Whole electrons as constraints: HBS⁺ as the B–S bond stretches, (7e, 7o)

The model geometry is linear, with these bond lengths in Å: B–S 1.70; B–H 1.19. From there B–S is set to r = 1.7, 3.4, 4.2 and 5.4 Å, the pieces moving rigidly. At each point H is the Coulomb Hamiltonian of 7 electrons in the 7 active orbitals of a ²B₂ CASSCF/cc-pVDZ solution, with 7 inner orbitals (5 a₁, 1 b₁, 1 b₂) kept full. This finite model is defined by its integrals in double precision, and its lower bounds say nothing about the continuum.

The active orbitals are rotated to diagonalize their Löwdin population on one side of the bond, A (B and H), assigned to A if that exceeds ½, and made natural within each side. At 5.4 Å, A has orbital 1 of these (C2v labels), where outer means beyond the valence shells:
1 (a₁): σ on B; B 2p 56%, B 2s 40%
2 (b₁): S 3pπ
3 (a₁): S 3sσ
4 (a₁): S 3pσ
5 (b₂): S 3pπ
6 (b₁): outer S dπ
7 (b₂): outer S dπ

E(r) is H's lowest doublet eigenvalue, in millihartree (mEh) from −422.521 hartree, and the stretching energy is E(5.4 Å) − E(1.7 Å). Do the density-matrix lower bounds share out fractions of an electron, and what does it buy to forbid that?

Energy bounds are rounded outwards (lower ones down, upper ones up). The gaps and percentages that follow come from the printed numbers.

⟨H⟩ is linear in the one- and two-electron density matrices (the moments), so its minimum under conditions that every state obeys is a lower bound, here certified in interval arithmetic. The minimizing moments are called the optimum. With annihilators a, occupations n = a†a and their total N, ⟨B†B⟩ ≥ 0 for any linear combination B of monomials aa (D), a†a† (Q) or a†a (G). For aaa (T1) or a†aa (T2), the three-electron terms cancel in ⟨B†B + BB†⟩ ≥ 0. With S_z = S = 1/2, the sum rules are ⟨X(N↑ − 4)⟩ = ⟨X(N↓ − 3)⟩ = ⟨XS₊⟩ = 0 for X = 1 or a†a.

A count K, meaning a sum of occupations with integer coefficients, has integer eigenvalues, so ⟨(K − j)(K − j − 1)⟩ ≥ 0 for every whole j. This cut is linear in the moments. It says that if ⟨K⟩ has the fractional part f, then K's variance is at least f(1 − f), where G only asks for 0.

Full CI gives a numerically exact trial state Ψ, and a stretching energy of 186.999 mEh. Each lower bound below is followed by its gap to the trial energy, as a share of that. N_A counts the active electrons on A, and is listed by its mean and variance (rounded and uncertified).
r | E ≤ | N_A in Ψ | E ≥ by DQG | its N_A | E ≥ by DQG+T1+T2 | its N_A
1.7 Å | 0.330 | 2.121, 0.760 | −11.58 (6.4%) | 2.144, 0.721 | 0.001 (0.18%) | 2.122, 0.757
3.4 Å | 178.051 | 1.079, 0.082 | 155.3 (12%) | 1.081, 0.081 | 177.649 (0.21%) | 1.079, 0.082
4.2 Å | 186.435 | 1.010, 0.010 | 163.7 (12%) | 1.012, 0.012 | 186.061 (0.20%) | 1.010, 0.010
5.4 Å | 187.329 | 1.000, 0.000 | 165.6 (12%) | 1.001, 0.001 | 186.982 (0.19%) | 1.000, 0.000
At 5.4 Å neither optimum clearly breaks the cut for N_A, but other counts can still be too sharp. (A's number of orbitals is 1 at 5.4 Å but 3 at 1.7 Å, which shifts N_A between rows by itself.)

At 5.4 Å, Ψ has the leading weights |1221100⟩ 0.982, |1112110⟩ 0.0048, |1210201⟩ 0.0043, |1212001⟩ 0.0038 (digits are occupations), and the mean occupations 1.00, 1.99, 1.98, 1.00, 1.00, 0.01, 0.01. The DQG optimum has 1.00, 1.55, 1.98, 1.25, 1.19, 0.02, 0.02. A search over coefficients 0 and ±1 now adds, at first one at a time, cuts that are violated by over 0.001 (n with no arrow counts both spins). Each line describes the optimum under the cuts above it, only the first few are shown, and a sum marked ≈ was taken before rounding. From DQG, each line's cut is the best of up to six tried.

From DQG, where E ≥ 165.6:
K = n₁ + n₂ + n₆↑ − n₃ − n₇ has the mean 1.001 + 1.548 + 0.012 − 1.975 − 0.020 ≈ 0.565 and, from its terms' variances and covariances, the variance 0.001 + 0.255 + 0.012 + 0.035 + 0.035 + 2(−0.005 + 0.002 + 0.002 − 0.002 − 0.013 − 0.019 + 0.000 + 0.018 − 0.015 − 0.032) ≈ 0.208, below 0.565×0.435 = 0.246 (in Ψ, 1.001 and 0.014). Imposing ⟨K(K − 1)⟩ ≥ 0 gives E ≥ 165.7, with 0.5% of the gap closed.
K = n₁ + n₃ + n₇↑ − n₂ − n₅ has the mean 0.253 and the variance 0.137, below 0.253×0.747 = 0.189 (in Ψ, 0.005 and 0.032). Imposing ⟨K(K − 1)⟩ ≥ 0 gives E ≥ 165.8, with 0.9% of the gap closed so far.
K = n₁ + n₅ + n₇ − n₆↑ has the mean 2.219 and the variance 0.146, below 0.219×0.781 = 0.171 (in Ψ, 2.004 and 0.026). Imposing ⟨(K − 2)(K − 3)⟩ ≥ 0 gives E ≥ 165.9, with 1.4% of the gap closed so far.
K = n₂↑ + n₆↑ − n₇↑ has the mean 0.914 and the variance 0.065, below 0.914×0.086 = 0.079 (in Ψ, 0.992 and 0.010). Imposing ⟨K(K − 1)⟩ ≥ 0 gives E ≥ 166.4, with 3.7% of the gap closed so far.
K = n₁ + n₂ + n₅ − n₃ − n₆↑ has the mean 1.731 and the variance 0.173, below 0.731×0.269 = 0.197 (in Ψ, 1.997 and 0.051). Imposing ⟨(K − 1)(K − 2)⟩ ≥ 0 gives E ≥ 166.5, with 4.1% of the gap closed so far.

At 3.4 Å, the orbitals are 1 [σ on B, a₁], 2 [S 3pπ, b₁], 3 [S 3sσ, a₁], 4 [S 3pπ, b₂], 5 [S 3pσ, a₁], 6 [outer S dπ, b₁] and 7 [outer S dπ, b₂], with the first on A. Ψ has the leading weights |1221100⟩ 0.896, |2221000⟩ 0.079, |0221200⟩ 0.0048, |1111210⟩ 0.0044, and the mean occupations 1.08, 1.99, 1.98, 1.00, 0.93, 0.01, 0.01. The DQG optimum has 1.08, 1.54, 1.97, 1.25, 1.11, 0.02, 0.02.

From DQG, where E ≥ 155.3:
K = n₂ + n₄ + n₆↓ has the mean 1.541 + 1.255 + 0.009 ≈ 2.804 and, from its terms' variances and covariances, the variance 0.261 + 0.200 + 0.009 + 2(−0.164 − 0.011 + 0.001) ≈ 0.121, below 0.804×0.196 = 0.158 (in Ψ, 2.991 and 0.021). Imposing ⟨(K − 2)(K − 3)⟩ ≥ 0 gives E ≥ 155.6, with 1.3% of the gap closed.
K = n₁↑ + n₂↑ + n₅↑ + n₆↑ − n₃↓ − n₇↑ has the mean 1.090 and the variance 0.064, below 0.090×0.910 = 0.082 (in Ψ, 1.101 and 0.105). Imposing ⟨(K − 1)(K − 2)⟩ ≥ 0 gives E ≥ 155.8, with 2.2% of the gap closed so far.
K = n₁↑ + n₄↑ + n₅↑ + n₇↑ − n₃↓ − n₆↑ has the mean 1.069 and the variance 0.042, below 0.069×0.931 = 0.064 (in Ψ, 1.012 and 0.022). Imposing ⟨(K − 1)(K − 2)⟩ ≥ 0 gives E ≥ 156.3, with 4.4% of the gap closed so far.
K = n₂↑ + n₆↑ − n₇↑ has the mean 0.9364 and the variance 0.0523, below 0.9364×0.0636 = 0.0596 (in Ψ, 0.9917 and 0.0108). Imposing ⟨K(K − 1)⟩ ≥ 0 gives E ≥ 156.4, with 4.8% of the gap closed so far.
K = n₁↓ + n₂↓ + n₄↓ has the mean 1.629 and the variance 0.223, below 0.629×0.371 = 0.233 (in Ψ, 1.775 and 0.182). Imposing ⟨(K − 1)(K − 2)⟩ ≥ 0 gives E ≥ 156.5, with 5.3% of the gap closed so far.

The lower bounds after up to 62 such cuts each (at most 12 a round), with the share of each gap that the cut for N_A alone closes, and that all of them close (– if the search found none violated by over 0.001 at the start, or there was no gap):
r | DQG and cuts | N_A alone | all cuts | DQG+T1+T2 and cuts | N_A alone | all cuts
1.7 Å | −11.52 (6.3%) | – | 0.5% | 0.001 (0.18%) | – | –
3.4 Å | 156.8 (11%) | – | 6.6% | 177.649 (0.21%) | – | –
4.2 Å | 165.2 (11%) | – | 6.6% | 186.061 (0.20%) | – | –
5.4 Å | 167.2 (11%) | – | 7.4% | 186.982 (0.19%) | – | –

At 5.4 Å, DQG with cuts (31 s, the whole search included) is still looser than DQG+T1+T2 without (8.1 s). In this orbital space the stretching energy is at least 165.6 − 0.330 = 165.27 mEh by DQG, and at least 186.982 − 0.330 = 186.652 by DQG+T1+T2.